Raising a lower bound with T1 and T2 operators, a few at a time: 4 electrons in 4 orbitals of cyanoacetylene with its C1–C2–C3 angle at 85°

Cyanoacetylene (C₃HN, SMILES C#CC#N, with its heavy atoms numbered from the left), with its C1–C2–C3 angle set to 85°. It lies in the xy plane. Bond lengths in Å: C1–C2 1.20. We keep 4 electrons in 4 atom-centred combinations of RHF/6-31G orbitals, and freeze the other 22. They are 1 = pz(C1), 2 = pz(C2), 3 = sp(C2), 4 = p(C1).

Let a_p and b_p remove an up and a down electron from orbital p, and E_pq = a_p†a_q + b_p†b_q. Then H = Σ h_pq E_pq + ½ Σ (pq|rs) (E_pq E_rs − δ_qr E_ps) is defined by these rounded integrals, with h_pq = h_qp and (pq|rs) = (qp|rs) = (rs|pq). Any others are set to zero. That can drop small repulsion integrals, apart from their mean field, which we add to h. With that and the rounding, this H is only a model of the active space. Energies are in millihartree.
h11 = −1487, h22 = −1689, h33 = −1761, h44 = −1435, h12 = −171, h34 = −101
(11|11) = 601, (11|22) = 347, (11|33) = 297, (11|44) = 535, (22|22) = 649, (22|33) = 556, (22|44) = 359, (33|33) = 625, (33|44) = 319, (44|44) = 591
(12|12) = 5, (13|13) = 3, (14|14) = 29, (23|23) = 72, (24|24) = 3, (34|34) = 7
(11|12) = −9, (11|34) = −5, (22|12) = −11, (22|34) = −5, (33|12) = −15, (33|34) = −13, (44|12) = −10, (44|34) = −5
(13|14) = 2, (13|23) = −8, (14|24) = −2, (23|24) = 3

E₀ is the lowest energy of this finite-basis H for N↑ = 2 up and N↓ = 2 down electrons. Write u_p = a_p†a_p and d_p = b_p†b_p for the occupations. ⟨H⟩ is linear in the moments, the expectation values of normal-ordered products, which make up the reduced density matrices (RDMs). As H is real, we can take the state to be real, so that a product and its adjoint have the same moment. We also average every state over exchanging up and down, so that ⟨d1⟩ = ⟨u1⟩ and so on. Minimizing ⟨H⟩ over all values of the moments that meet a chosen set of necessary conditions is a semidefinite program, and gives a lower bound (the variational 2-RDM method, or bootstrap).

The N-representability conditions that we impose are:
- Sum rules: ⟨(N↑ − 2)X⟩ = ⟨(N↓ − 2)X⟩ = 0, where X is 1, a_p†a_q or b_p†b_q.
- The square O†O has ⟨O†O⟩ ≥ 0 for every real combination O of the operators in a chosen basis, so that their moment matrix ⟨A†B⟩ is positive semidefinite. It has a block for each way of changing N↑ and N↓, up to exchanging them: a†a (with b†b and 1), a†b, aa, ba, a†a†, a†b†, a and a†. Complete blocks give the P (pair), Q (hole pair) and G (particle–hole) conditions.

For a cubic operator O, the three-body terms cancel in the anticommutator {O†, O} = O†O + OO†, which we take as its square. So ⟨{O†, O}⟩ ≥ 0 is one more condition on the same moments (Erdahl). Cubic operators in the basis get blocks of their own, with entries ⟨{A†, B}⟩. The blocks are a†aa (with b†ba) and b†aa, which if complete give the T2 condition, and aaa and baa, which give T1.

This H is small enough to diagonalize, so we do that first. To make a trial state, we take the main kets of the exact lowest state, and optimize and round their amplitudes. This trial state, which we don't normalize, gives an upper bound. In its kets, pq creates the singlet pair a_p†b_q† + a_q†b_p†, and pp creates a_p†b_p†.
ψ = 200|11 33⟩ + 184|12 33⟩ + 112|12 34⟩ + 93|22 33⟩ + 81|22 34⟩ + 72|11 34⟩ + 31|22 44⟩ + 27|12 44⟩ − 23|11 22⟩ + 15|14 23⟩ + 13|11 44⟩ − 10|33 44⟩
Its energy is U ≈ −4557.134, and its correlation energy, counted from the determinant of its most occupied natural orbitals, is 50. The orbitals hold 1.15, 0.85, 1.60 and 0.39 electrons, each rounded separately. By the gap we mean U minus the lower bound, and by a gain or loss a rise or fall of the lower bound. We also use E₀ to judge our progress and decide when to stop.

We start with every linear and quadratic operator in the basis. The bound is then −4559.829.

At each step we look for single operators or small groups that would rule out the current minimizer, and shortlist them, mainly by cheap estimates that use ψ. We try each candidate by solving again, and keep the one that raises the bound most per operator. Those that we show or work through are picked afterwards: the winner, and a sample that favours large gains and violations. Choices are made before rounding, and ties or very near ties are broken arbitrarily. Gains, losses and computed bounds follow from the rounded gaps, so a very small gain or loss shows as zero. Moments, matrix entries, weights and other diagnostics are each rounded from unrounded values, so they can disagree in the last digits, or show as zero when small. Numbers are computed in floating point unless they are called proved. Proved bounds are rounded outwards, and the windows between them come from the printed numbers, as do percentages. By the minimizer we mean the optimal moments, taken near their analytic centre if they aren't unique.

The dual solution is a certificate: it writes ⟨H⟩ as the bound plus nonnegative terms, such as weighted squares. A term's slack is its value in ψ, so the slacks add up to the gap and show where the bound, or ψ, falls short. In a tight certificate, an operator's square can therefore have a large weight only if the operator nearly annihilates ψ. A certificate's split into squares isn't unique, so squares that we quote in different places can come from different splits. If a square averages to −v at the minimizer, forcing it up to zero should raise the bound by about kv²/2, where k is its stiffness. A new operator often gains more than that, since it allows other squares too. One extra solve gives the stiffness of every square: 1/k = gᵀ(∇²Φ)⁻¹g, where g is the gradient of that average with respect to the independent moments, and Φ = −μ Σ log det is the interior-point solver's barrier, summed over the blocks and scalar inequalities, at the central path's point with μ = gap/200.

Step 1. The gap is 2.695. We try 23 candidates, and show 7.
Slack in each block or other part of the certificate, leaving out any that rounds to zero: a†a 2.09, a†b 0.18, aa 0.01, ba 0.10, a†a† 0.01, a†b† 0.31.
Terms with most slack, taking at most one from each block: the square of u2 + d2 + 0.79 u3 − 1.86 + … with weight 241 has 1.1.
add | lowest eigenvector of the enlarged matrix | eigenvalue −v | eigenvector's square in ψ | k | kv²/2 | gain
a4†a2a1, b1†b3a1, b1†b3a2, b1†b4a2, b2†b4a1 | 0.6 b1†b4a2 + 0.5 b1†b3a2 − 0.4 b1†b3a1 − 0.4 a4†a2a1 + … | −0.0058 | 0.0025 | 21000 | 0.35 | 0.306
b1†a4a1, b2†a3a1, b2†a4a1, b4†a2a1 | 0.5 b2†a4a1 + 0.5 b4†a2a1 − 0.5 b1†a4a1 − 0.5 b2†a3a1 | −0.0059 | 0.00025 | 33000 | 0.57 | 0.530
b1†a3a2, b1†a4a2, b2†a4a1, b2†a3a2, b4†a2a1 | 0.5 b1†a4a2 + 0.5 b4†a2a1 + 0.5 b1†a3a2 + 0.3 b2†a3a2 + … | −0.0066 | 0.00007 | 32000 | 0.70 | 0.719
b1†a4a3, b3†a3a2, b4†a3a2 | b1†a4a3 − 0.1 b3†a3a2 − 0.08 b4†a3a2 | −0.0018 | 0.0013 | 42000 | 0.068 | 0.051
b1a3a1, b1a4a1, b2a4a1, b2a3a2, b4a4a3 | 0.5 b1a3a1 − 0.5 b4a4a3 − 0.5 b1a4a1 − 0.3 b2a4a1 + … | −0.0066 | 0.00007 | 32000 | 0.70 | 0.719
b1a3a2, b2a3a2, b2a4a2, b4a4a3 | 0.5 b2a3a2 + 0.5 b4a4a3 − 0.5 b1a3a2 + 0.5 b2a4a2 | −0.0059 | 0.00025 | 33000 | 0.57 | 0.530
b4a4a3 | b4a4a3 | −0.00014 | 0.0034 | 34000 | <0.001 | 0.001
We keep b1†a3a2, b1†a4a2, b2†a4a1, b2†a3a2 and b4†a2a1.

Step 2. The gap is 1.976. We try 23 candidates, and show 9.
Terms with most slack: the square of u2 + d2 + 0.85 u3 − 1.95 + … with weight 219 has 0.9.
(a) The minimizer has ⟨u4⟩ = 0.201 (0.195 in ψ) and ⟨d4a1†a2⟩ = 0.0939 (0.0913 in ψ; coefficient −40 in ⟨H⟩, counting every term with this moment). For A = b2a4a3, B = b1a4a3 and C = b3a3a1,
⟨{A†, A}⟩ = 1 − ⟨u2⟩ − ⟨u3⟩ − ⟨u4⟩ + ⟨u2d3⟩ + ⟨u2d4⟩ + ⟨u3u4⟩ = 0.0018
⟨{A†, B}⟩ = −⟨a1†a2⟩ + ⟨d3a1†a2⟩ + ⟨d4a1†a2⟩ = 0.0017, ⟨{B†, B}⟩ = 1 − ⟨u1⟩ − ⟨u3⟩ − ⟨u4⟩ + ⟨u1d3⟩ + ⟨u1d4⟩ + ⟨u3u4⟩ = 0.0015
⟨{A†, C}⟩ = −⟨a1†b3†b2a4⟩ = −0.023, ⟨{B†, C}⟩ = −⟨a1†b3†b1a4⟩ = 0.016, ⟨{C†, C}⟩ = 1 − ⟨u1⟩ − 2⟨u3⟩ + ⟨u1u3⟩ + ⟨u1d3⟩ + ⟨u3d3⟩ = 0.40
So O = A − 0.9B + 0.1C has ⟨{O†, O}⟩ = −0.0035, against 0.0024 in ψ.
Adding b3a3a1, b1a4a3 and b2a4a3 would give the enlarged matrix the lowest eigenvalue −0.0020, whose eigenvector's square has stiffness 45000, which suggests a gain of 0.090. They gain 0.065, though none of them helps alone.
(b) The minimizer has ⟨u3d4⟩ = 0.186 (0.180 in ψ) and ⟨u3⟩ = 0.798 (0.802 in ψ). For A = b4†a4a3, B = b3†a4a3 and C = b2†a3a2,
⟨{A†, A}⟩ = ⟨u4⟩ + ⟨u3u4⟩ − ⟨u3d4⟩ − ⟨u4d4⟩ = 0.0017
⟨{A†, B}⟩ = ⟨a3†a4⟩ − ⟨d3a3†a4⟩ − ⟨d4a3†a4⟩ = −0.0014, ⟨{B†, B}⟩ = ⟨u3⟩ + ⟨u3u4⟩ − ⟨u3d3⟩ − ⟨u3d4⟩ = 0.0016
⟨{A†, C}⟩ = ⟨a2†b4†b2a4⟩ = 0.022, ⟨{B†, C}⟩ = ⟨a2†b3†b2a4⟩ = 0.016, ⟨{C†, C}⟩ = ⟨u2⟩ + ⟨u2u3⟩ − ⟨u2d2⟩ − ⟨u2d3⟩ = 0.32
So O = A + 0.9B − 0.1C has ⟨{O†, O}⟩ = −0.0036, against 0.0017 in ψ.
Adding b3†a4a3 and b4†a4a3 would give eigenvalue −0.0037 and stiffness 43000, so we expect 0.29. They gain 0.471, and separately they gain 0.106 and 0.125.
Gains from other candidates: b1†a3a1 → 0.159; b1†a4a1 → 0.016; b2†a4a2 → 0.023; b3†a2a1 → 0.051; b4†a4a3 → 0.125; b3a2a1, b1a4a1 and b2a4a2 → 0.049; b1a4a1, b2a4a2 and b3a4a3 → 0.058.
We keep b3†a4a3 and b4†a4a3. The new certificate has b3†a4a3 in the square of b4†a4a3 + 0.7 b3†a4a3 − 0.26 b4†a2a1 + 0.26 b2†a4a1 + …, with weight 206.

Step 3. The gap is 1.505. We try 14 candidates, and show 6.
Slack by part: a†a 1.02, a†b 0.22, aa 0.04, ba 0.04, a†a† 0.04, a†b† 0.12, b†aa 0.03.
The minimizer has ⟨a1†b2†b1a2⟩ = 0.3033 (0.3005 in ψ; coefficient 10 in ⟨H⟩) and ⟨u3d4⟩ = 0.185 (0.180 in ψ). For A = b1†a3a1, B = b3†a4a3, C = b2†a3a2 and D = b2†a4a1,
⟨{A†, A}⟩ = ⟨u1⟩ + ⟨u1u3⟩ − ⟨u1d1⟩ − ⟨u1d3⟩ = 0.2847
⟨{A†, B}⟩ = ⟨a1†b3†b1a4⟩ = −0.01392, ⟨{B†, B}⟩ = ⟨u3⟩ + ⟨u3u4⟩ − ⟨u3d3⟩ − ⟨u3d4⟩ = 0.0027
⟨{A†, C}⟩ = −⟨a1†b2†b1a2⟩ = −0.30330, ⟨{B†, C}⟩ = ⟨a2†b3†b2a4⟩ = 0.01312, ⟨{C†, C}⟩ = ⟨u2⟩ + ⟨u2u3⟩ − ⟨u2d2⟩ − ⟨u2d3⟩ = 0.3240
⟨{A†, D}⟩ = −⟨a1†b4†b3a2⟩ = −0.1353, ⟨{B†, D}⟩ = −⟨a1†b3†b2a3⟩ = −0.0003, ⟨{C†, D}⟩ = ⟨a1†a4†a3a2⟩ = 0.1438, ⟨{D†, D}⟩ = ⟨u2⟩ + ⟨u1u4⟩ − ⟨u1d2⟩ − ⟨u2d4⟩ = 0.106
So O = A + B + 0.8C + 0.2D has ⟨{O†, O}⟩ = −0.0014, against 0.0012 in ψ.
Adding b1†a3a1 would give eigenvalue −0.0014 and stiffness 93000, so we expect 0.091. It gains 0.115.
Other candidates:
add | eigenvector | −v | in ψ | k | kv²/2 | gain
b1†a4a1 | 0.8 b4†a2a1 − 0.3 b1†a4a2 − 0.3 b3†a4a3 − 0.2 b1†a4a1 + … | −0.0010 | 0.00014 | 79000 | 0.040 | 0.040
b2†a3a1 | 0.8 b4†a2a1 + 0.3 b2†a3a1 − 0.3 b2†a3a2 − 0.3 b1†a4a2 + … | −0.0020 | 0.00014 | 60000 | 0.12 | 0.155
b2†a4a2 | 0.7 b4†a2a1 − 0.4 b1†a4a2 + 0.3 b2†a4a2 − 0.3 b3†a4a3 + … | −0.0016 | 0.00018 | 75000 | 0.10 | 0.163
b3†a2a1 | 0.8 b3†a2a1 + 0.5 b4†a4a3 + 0.2 b4†a2a1 + 0.2 b2†a4a1 + … | −0.00055 | 0.00011 | 150000 | 0.023 | 0.033
b1a4a1, b2a4a2, b3a4a3 | 0.9 b3a4a3 − 0.2 b1a4a1 + 0.2 b2a4a2 | −0.00062 | 0.00022 | 98000 | 0.019 | 0.021
We keep b2†a4a2, which takes two electrons from pz(C2) and p(C1) and puts one into pz(C2). The new certificate has b2†a4a2 in the square of b4†a2a1 − 0.76 b1†a4a2 − 0.6 b2†a3a2 + 0.51 b2†a4a2 − 0.46 b3†a4a3 + …, with weight 99, and its cross terms with b2†a4a2 supply 46 of the coefficient 144 of ⟨a2†b3†b2a3⟩ in ⟨H⟩.

Step 4. The gap is 1.342. We try 22 candidates, and show 8.
Terms with most slack: the square of u2 + d2 + 0.81 u3 − 2.06 + … with weight 251 has 0.72; the square of a3†b1 + 0.67 a4†b1 + 0.6 a1†b4 − 0.43 a4†b2 + … with weight 107 has 0.15.
The minimizer has ⟨u2d4⟩ = 0.118 (0.112 in ψ) and ⟨u1u3⟩ = 0.468 (0.472 in ψ). For A = b2†a3a1, B = b2†a4a2, C = b2†a4a1 and D = b2†a3a2,
⟨{A†, A}⟩ = ⟨u2⟩ + ⟨u1u3⟩ − ⟨u1d2⟩ − ⟨u2d3⟩ = 0.2809
⟨{A†, B}⟩ = ⟨a1†a3†a4a2⟩ = 0.21081, ⟨{B†, B}⟩ = ⟨u2⟩ + ⟨u2u4⟩ − ⟨u2d2⟩ − ⟨u2d4⟩ = 0.2838
⟨{A†, C}⟩ = ⟨u1a3†a4⟩ − ⟨d2a3†a4⟩ = 0.02645, ⟨{B†, C}⟩ = ⟨u4a1†a2⟩ − ⟨d2a1†a2⟩ = −0.09231, ⟨{C†, C}⟩ = ⟨u2⟩ + ⟨u1u4⟩ − ⟨u1d2⟩ − ⟨u2d4⟩ = 0.1069
⟨{A†, D}⟩ = ⟨u3a1†a2⟩ − ⟨d2a1†a2⟩ = 0.1864, ⟨{B†, D}⟩ = ⟨u2a3†a4⟩ − ⟨d2a3†a4⟩ = −0.0141, ⟨{C†, D}⟩ = ⟨a1†a4†a3a2⟩ = 0.1448, ⟨{D†, D}⟩ = ⟨u2⟩ + ⟨u2u3⟩ − ⟨u2d2⟩ − ⟨u2d3⟩ = 0.3227
So O = A − 0.94B − 0.6C − 0.37D has ⟨{O†, O}⟩ = −0.0013, against 0.00023 in ψ.
Adding b2†a3a1 would give eigenvalue −0.0014 and stiffness 130000, so we expect 0.13. It gains 0.134.
Other candidates:
add | eigenvector | −v | in ψ | k | kv²/2 | gain
b1†a2a1, b3†a3a2, b4†a4a2 | 0.7 b4†a4a2 + 0.6 b3†a3a2 + 0.3 b1†a2a1 | −0.0012 | 0.00085 | 81000 | 0.058 | 0.049
b1†a3a1 | 0.7 b1†a3a1 − 0.3 b1†a4a2 + 0.3 b4†a2a1 + 0.3 b2†a3a2 + … | −0.0019 | 0.00002 | 240000 | 0.43 | 0.293
b1†a4a1 | 0.7 b2†a4a2 + 0.5 b1†a4a1 − 0.4 b3†a4a3 − 0.3 b1†a4a2 + … | −0.0020 | 0.00002 | 84000 | 0.17 | 0.222
b2a3a1, b1a4a2, b3a4a3 | b3a4a3 − 0.08 b1a4a2 + 0.06 b2a3a1 | −0.00043 | 0.00077 | 170000 | 0.016 | 0.015
b4a3a1, b3a4a1 | 0.7 b4a3a1 − 0.7 b3a4a1 | −0.0010 | 0.00044 | 130000 | 0.065 | 0.047
b4a3a2, b3a4a2 | 0.7 b3a4a2 − 0.7 b4a3a2 | −0.00029 | 0.00043 | 140000 | 0.006 | 0.005
b2a4a2, b3a4a3 | b3a4a3 + 0.1 b2a4a2 | −0.000086 | 0.00091 | 170000 | 0.001 | 0.001
We keep b1†a3a1, which takes two electrons from pz(C1) and sp(C2) and puts one into pz(C1). To see why b1†a3a1 and b2†a3a2 go together, note that b1†a3a1|12 33⟩ = −b2†a3a2|12 33⟩. So this ket of ψ is annihilated by b1†a3a1 + b2†a3a2. Its square averages to 0.0024 in ψ, against 0.28 for b1†a3a1 alone. The new certificate has b1†a3a1 in the square of b1†a3a1 + 0.48 b2†a3a2 + 0.46 b4†a2a1 − 0.1 b1†a3a2 + …, with weight 143, and its cross terms with b1†a3a1 supply all of the coefficient −28 of ⟨u3a1†a2⟩ in ⟨H⟩.

Step 5. The gap is 1.049. We try 11 candidates, and show 3.
The minimizer has ⟨u2d4⟩ = 0.1153 (0.1122 in ψ) and ⟨a1†a3†a4a2⟩ = 0.2115 (0.2094 in ψ; coefficient 0 in ⟨H⟩). For A = b4†a2a1, B = b1†a3a1, C = b1†a4a2 and D = b2†a3a1,
⟨{A†, A}⟩ = ⟨u4⟩ + ⟨u1u2⟩ − ⟨u1d4⟩ − ⟨u2d4⟩ = 0.00342
⟨{A†, B}⟩ = −⟨a1†b2†b3a4⟩ = −0.01715, ⟨{B†, B}⟩ = ⟨u1⟩ + ⟨u1u3⟩ − ⟨u1d1⟩ − ⟨u1d3⟩ = 0.28592
⟨{A†, C}⟩ = ⟨a1†b1†b4a4⟩ = −0.01452, ⟨{B†, C}⟩ = ⟨a1†a3†a4a2⟩ = 0.21147, ⟨{C†, C}⟩ = ⟨u1⟩ − ⟨u1d2⟩ − ⟨u1d4⟩ + ⟨u2u4⟩ = 0.2816
⟨{A†, D}⟩ = −⟨a2†b2†b4a3⟩ = 0.00427, ⟨{B†, D}⟩ = ⟨a1†a2⟩ − ⟨d1a1†a2⟩ − ⟨d3a1†a2⟩ = −0.18639, ⟨{C†, D}⟩ = 0, ⟨{D†, D}⟩ = ⟨u2⟩ + ⟨u1u3⟩ − ⟨u1d2⟩ − ⟨u2d3⟩ = 0.2812
So O = A + 0.83B − 0.57C + 0.54D has ⟨{O†, O}⟩ = −0.00060, against 0.000036 in ψ.
Adding b2†a3a1 would give eigenvalue −0.00044 and stiffness 96000, so we expect 0.009. It gains 0.041.
Other candidates:
add | eigenvector | −v | in ψ | k | kv²/2 | gain
b1†a4a1 | 0.5 b1†a4a1 − 0.4 b4†a4a3 − 0.4 b4†a2a1 + 0.3 b2†a4a2 + … | −0.00032 | 0.000003 | 170000 | 0.009 | 0.025
b3†a2a1 | 0.7 b3†a2a1 + 0.4 b4†a2a1 + 0.3 b1†a3a1 + 0.3 b4†a4a3 + … | −0.00052 | 0.000018 | 190000 | 0.026 | 0.043
We keep b3†a2a1, which takes two electrons from pz(C1) and pz(C2) and puts one into sp(C2).

Step 6. The gap is 1.006. We try 8 candidates, and show 2.
The minimizer has ⟨u2d4⟩ = 0.1155 (0.1122 in ψ) and ⟨a1†a3†a4a2⟩ = 0.2115 (0.2094 in ψ; coefficient 0 in ⟨H⟩). For A = b4†a2a1, B = b1†a3a1, C = b1†a4a2 and D = b2†a3a1,
⟨{A†, A}⟩ = ⟨u4⟩ + ⟨u1u2⟩ − ⟨u1d4⟩ − ⟨u2d4⟩ = 0.00341
⟨{A†, B}⟩ = −⟨a1†b2†b3a4⟩ = −0.01717, ⟨{B†, B}⟩ = ⟨u1⟩ + ⟨u1u3⟩ − ⟨u1d1⟩ − ⟨u1d3⟩ = 0.28551
⟨{A†, C}⟩ = ⟨a1†b1†b4a4⟩ = −0.01467, ⟨{B†, C}⟩ = ⟨a1†a3†a4a2⟩ = 0.21149, ⟨{C†, C}⟩ = ⟨u1⟩ − ⟨u1d2⟩ − ⟨u1d4⟩ + ⟨u2u4⟩ = 0.2816
⟨{A†, D}⟩ = −⟨a2†b2†b4a3⟩ = 0.00430, ⟨{B†, D}⟩ = ⟨a1†a2⟩ − ⟨d1a1†a2⟩ − ⟨d3a1†a2⟩ = −0.18616, ⟨{C†, D}⟩ = 0, ⟨{D†, D}⟩ = ⟨u2⟩ + ⟨u1u3⟩ − ⟨u1d2⟩ − ⟨u2d3⟩ = 0.2815
So O = A + 0.84B − 0.58C + 0.54D has ⟨{O†, O}⟩ = −0.00046, against 0.000047 in ψ.
Adding b2†a3a1 would give eigenvalue −0.00038 and stiffness 190000, so we expect 0.014. It gains 0.050.
Gains from other candidates: b1†a4a1 → 0.008.
We keep b2†a3a1, which takes two electrons from pz(C1) and sp(C2) and puts one into pz(C2).

Step 7. The gap is 0.956. We try 6 candidates, and show 3.
Gains from some candidates: b1†a4a1 → 0.003; b3†a4a1, b3†a3a2, b3†a4a2 and b4†a3a1 → 0.074; b3a3a1, b3a4a1, b3a3a2 and b4a4a2 → 0.074.
A larger group can help where its members can't. So when progress is slow, we may also add many of a block's operators at once, and repeatedly drop those that the certificate needs least. Of the groups along the way that are small enough for one step (never over 14) and keep over 15% of the gain that the pruning starts with, we take the one that gains most per operator. Blocks that are hardly violated or lack fewer than four operators are left out. A dash means that the operators added gain too little to be worth pruning, or that pruning left no such group. In block a†aa the pruning starts from only 64 of the missing operators.
block | lowest eigenvalue if complete | missing operators | gain from all | group left by pruning | its gain | per operator
a†aa | −0.0024 | 88 | 0.808 | u1a2, u2a1, u3a2, a4†a3a1, u4a2, b1†b3a3, b1†b4a4, d2a1, d2a2, b2†b3a3, d3a2, b4†b3a2, b4†b1a3, b4†b2a3 | 0.089 | 0.0064
b†aa | −0.0019 | 13 | 0.106 | b1†a4a3, b2†a4a3, b3†a4a1, b3†a4a2, b4†a3a1, b4†a3a2 | 0.092 | 0.015
baa | −0.0019 | 24 | 0.106 | b3a3a1, b3a4a1, b4a4a1, b3a3a2, b4a3a2 | 0.084 | 0.017
We keep b3†a4a1, b3†a3a2, b3†a4a2 and b4†a3a1.

Step 8. The gap is 0.882. We try 14 candidates, and show 8.
Terms with most slack: the square of u2 + d2 + 0.86 u3 − 2.05 + … with weight 208 has 0.67.
add | eigenvector | −v | in ψ | k | kv²/2 | gain
b1†a2a1, b1†a4a3, b2†a4a3 | 0.5 b3†a4a1 + 0.4 b3†a4a2 + 0.4 b2†a4a3 + 0.4 b1†a4a3 + … | −0.00036 | 0.000008 | 240000 | 0.016 | 0.023
b1†a4a1 | 0.5 b2†a4a2 − 0.5 b3†a4a3 + 0.5 b1†a4a1 + 0.3 b3†a2a1 + … | −0.000089 | 0.0000042 | 340000 | 0.001 | 0.003
b1†a4a3 | 0.6 b1†a4a3 + 0.5 b3†a4a2 + 0.4 b3†a4a1 + 0.3 b3†a3a2 + … | −0.00014 | 0.000082 | 390000 | 0.004 | 0.009
b1†a4a3, b2†a2a1 | 0.5 b1†a4a3 + 0.5 b3†a4a2 + 0.4 b3†a4a1 + 0.4 b3†a3a2 + … | −0.00026 | 0.000009 | 270000 | 0.009 | 0.018
b1†a4a3, b2†a4a3 | 0.5 b1†a4a3 + 0.5 b3†a4a1 + 0.4 b3†a4a2 + 0.4 b2†a4a3 + … | −0.00032 | 0.000009 | 280000 | 0.014 | 0.022
b2†a2a1 | 0.6 b3†a3a2 + 0.5 b3†a4a2 + 0.4 b4†a3a1 + 0.3 b2†a2a1 + … | −0.00014 | 0.000019 | 770000 | 0.008 | 0.014
b2†a4a3 | 0.5 b3†a3a2 + 0.5 b3†a4a2 + 0.4 b3†a4a1 + 0.4 b2†a4a3 + … | −0.00019 | 0.000018 | 580000 | 0.010 | 0.017
b4†a4a1 | 0.6 b3†a3a2 + 0.5 b4†a3a1 + 0.5 b3†a4a2 − 0.1 b4†a4a1 + … | −0.000088 | 0.000020 | 2000000 | 0.008 | 0.011
We keep b2†a4a3, which takes two electrons from sp(C2) and p(C1) and puts one into pz(C2).

At step 5 we also tried adding many operators at once and pruning them, but got no better small group. With 16 operators added, the bound is −4557.999 and the gap is 0.865. We stop here, after trying two more steps and undoing them, because they gain little per operator. The first one's best candidate, b4†a4a2, would gain only 0.005. Adding many operators at once and pruning them gives no better small group.

To judge what completing one block would gain, we can add up kv²/2 over the negative eigenvectors that it would have at the last minimizer:
block | lowest eigenvalue | Σ kv²/2 | gain
a†aa | −0.0016 | 0.58 | 0.717
b†aa | −0.00013 | 0.009 | 0.015
aaa | 0 | 0 | 0.000
baa | −0.00013 | 0.009 | 0.015
Completing every cubic block would leave a gap of 0.148.

The sum-of-squares certificate for the conditions that we chose, rounded to rational numbers and verified in exact arithmetic, proves E₀ ≥ −4557.999. These are some of its main squares:
weight | operator | slack
289 | b4†a2a1 + 0.41 b1†a3a2 + 0.35 b2†a3a1 − 0.23 b3†a4a3 + … | 0.004
194 | b4†a4a3 + 0.49 b2†a4a1 + 0.47 b3†a4a3 + 0.34 b2†a4a2 + … | 0.001
130 | b1†a4a2 − 0.92 b3†a2a1 + 0.73 b1†a3a2 − 0.51 b1†a3a1 + … | 0.0004
72 | b3†a4a3 − 0.41 b2†a4a2 + 0.32 b2†a3a1 + 0.32 b1†a3a1 + … | 0.001
63 | b1†a3a1 + 0.84 b2†a3a2 + 0.17 b2†a4a1 + 0.12 b1†a3a2 + … | 0.0004
44 | b3†a3a2 + 0.87 b3†a4a2 + 0.73 b3†a4a1 + 0.73 b4†a3a1 + … | 0.002
Note that b1†a3a2|22 33⟩ = −b2†a3a1|11 33⟩. These kets have amplitudes 93 and 200 in ψ, so they cancel in b1†a3a2 + 0.47 b2†a3a1. Its square averages to 0.018 in ψ, against 0.11 for b1†a3a2 alone.
Note that b3†a3a2|12 34⟩ = −b4†a3a1|11 33⟩. These kets have amplitudes 112 and 200 in ψ, so they cancel in b3†a3a2 + 0.56 b4†a3a1. Its square averages to 0.068 in ψ, against 0.20 for b3†a3a2 alone.

With the trial state, we have proved −4557.999 ≤ E₀ ≤ −4557.133, a window of 0.866, or 1.7% of ψ's correlation energy. Our earlier diagonalization gave E₀ ≈ −4557.140, so the lower bound is off by 0.859 and the upper by 0.007.